Cutting a C₁₂H₁₂ dication with one octagon into fragments: lower bounds in the Hubbard model

The neutral parent is C₁₂H₁₂, with the SMILES C=CC1=CC=CC(C=C)=CC=C1. Its 12 carbons, numbered in that order, have one π orbital each, and the 12 bonds are 1–2–…–9, 10–11–12, 3–12 and 7–10. The Hamiltonian is H = −Σ tᵢⱼhᵢⱼ + U Σ nᵢ↑nᵢ↓, where hᵢⱼ = Σσ (c†ᵢσ cⱼσ + h.c.) hops along a bond. The hopping tᵢⱼ is 1.1 on 1–2 and 8–9, 0.9 on 2–3 and 7–8, and 1 on the other bonds, with U = 8.

We bound E₀, the lowest energy of this finite lattice model with 10 π electrons, using interacting pieces of at most five atoms.

Bounds are rounded outwards (lower ones down, upper ones up). Gaps and percentages come from the printed numbers.

From above, the best determinant found, with Sᶻ = 1, gives −4.988 and a Lanczos vector of spin 0 over 627,264 determinants gives E₀ ≤ −7.134, with a hopping energy of −9.79. For a lower bound, put xᵢ = nᵢ − 1 and qᵢ = xᵢ²/2. Since Σxᵢ = −2, the on-site terms equal 8Σqᵢ − 8, and any multiple μ(Σxᵢ + 2) can be subtracted. If H is cut into pieces, E₀ is at least the sum of their lowest eigenvalues, each taken over all electron numbers N and spins S (Anderson's bound).

Start with the stars (an atom and its neighbours). A piece that lies inside a larger one is dropped. Each term is shared equally among those of the 10 pieces that contain it. Here μ = −2.4, which leaves a constant of −3.2. Like pieces share a row.

piece | how many | N, S | energy ≥
−1.1h₁₂ − 0.45h₂₃ + 8q₁ + 4q₂ + 2q₃ + 2.4x₁ + 1.2x₂ + 0.6x₃ | 2 | 3, 1/2 | −0.824
−0.45h₂₃ − 0.5(h₃₄ + h₃,₁₂) + 4q₂ + 2q₃ + (8/3)(q₄ + q₁₂) + 1.2x₂ + 0.6x₃ + 0.8(x₄ + x₁₂) | 2 | 4, 1 | −0.659
−0.5(h₃₄ + h₄₅) + 2q₃ + (8/3)(q₄ + q₅) + 0.6x₃ + 0.8(x₄ + x₅) | 4 | 3, 1/2 | −0.530
−0.5(h₄₅ + h₅₆) + (8/3)(q₄ + q₅ + q₆) + 0.8(x₄ + x₅ + x₆) | 2 | 3, 1/2 | −0.499

So E₀ ≥ −3.2 − 2×0.824 − 2×0.659 − 4×0.530 − 2×0.499 = −9.284. The pieces' ground states disagree: ⟨h₃₄⟩ is 0.90 in {2, 3, 4, 12} but 1.03 in {3, 4, 5} (the symmetry-averaged trial state has 0.82), and ⟨q₃⟩ is 0.017 in {1, 2, 3} but 0.094 in {2, 3, 4, 12} (the trial state has 0.160). Moving a little of a term to the piece where it contributes the higher energy raises the sum.

The next table tunes the shares, then adds a free-electron piece that spans the whole graph (its minimum is −Σ|one-electron levels|), and then lets overlapping pieces trade terms Sᵢ·Sⱼ, xᵢxⱼ and longer hops that cancel in the sum. Each entry has its own tuned μ.

pieces | how many | atoms in each | equal | tuned | free piece | trades | gap/hopping energy | seconds
bonds | 12 | 2 | −11.11 | −10.91 | −10.46 | −10.46 | 34% | 0.9
stars | 10 | 3–4 | −8.91 | −8.24 | −8.24 | −8.22 | 11% | 1.2
connected triples | 14 | 3 | −9.52 | −8.64 | −8.64 | −8.57 | 15% | 1.5
connected sets of four | 18 | 4 | −8.90 | −7.98 | −7.98 | −7.89 | 7.7% | 3.0
bonds with all their neighbours | 10 | 4–5 | −8.75 | −7.81 | −7.81 | −7.69 | 5.7% | 2.6

For the bonds with all their neighbours, the three steps remove 58%, 0% and 7% of the equal shares' gap.

Here is a whole certificate on the bonds with all their neighbours, with the shares from the column “tuned” rounded. Here μ = −2.7, which leaves a constant of −2.6. Copies are images under the symmetries of H. A piece's slack is its mean in the symmetry-averaged trial state less its bound.

piece | copies | N, S | energy ≥ | slack
−1.1h₁₂ − 0.8h₂₃ − 0.45(h₃₄ + h₃,₁₂) + 8q₁ + 7.8q₂ + 4.4q₃ + 1.5(q₄ + q₁₂) + 2.7(x₁ + x₂) + 1.5x₃ + 0.4(x₄ + x₁₂) | 2 | 4, 0 | −1.191 | 0.109
−0.05h₂₃ − 0.2h₃₄ − 0.1(h₃,₁₂ + h₄₅) + 0.1q₂ + 1.15(q₃ + q₄) + 0.3q₅ + 0.4q₁₂ + 0.4(x₃ + x₄) + 0.1(x₅ + x₁₂) | 4 | 5, 1/2 | −0.199 | 0.042
−0.25h₃₄ − 0.55h₄₅ − 0.35h₅₆ + 0.65q₃ + 3.55q₄ + 3.7q₅ + 1.4q₆ + 0.2x₃ + 1.3x₄ + 1.25x₅ + 0.5x₆ | 4 | 3, 1/2 | −0.521 | 0.086

So E₀ ≥ −2.6 − 2×1.191 − 4×0.199 − 4×0.521 = −7.862. The slacks of all copies add up to 0.730, which is this certificate's gap up to rounding, and 47% of that lies in the piece on {3, 4, 5, 6} and its images. The best entry in the table of all the cuts gives −7.69 ≤ E₀ ≤ −7.134.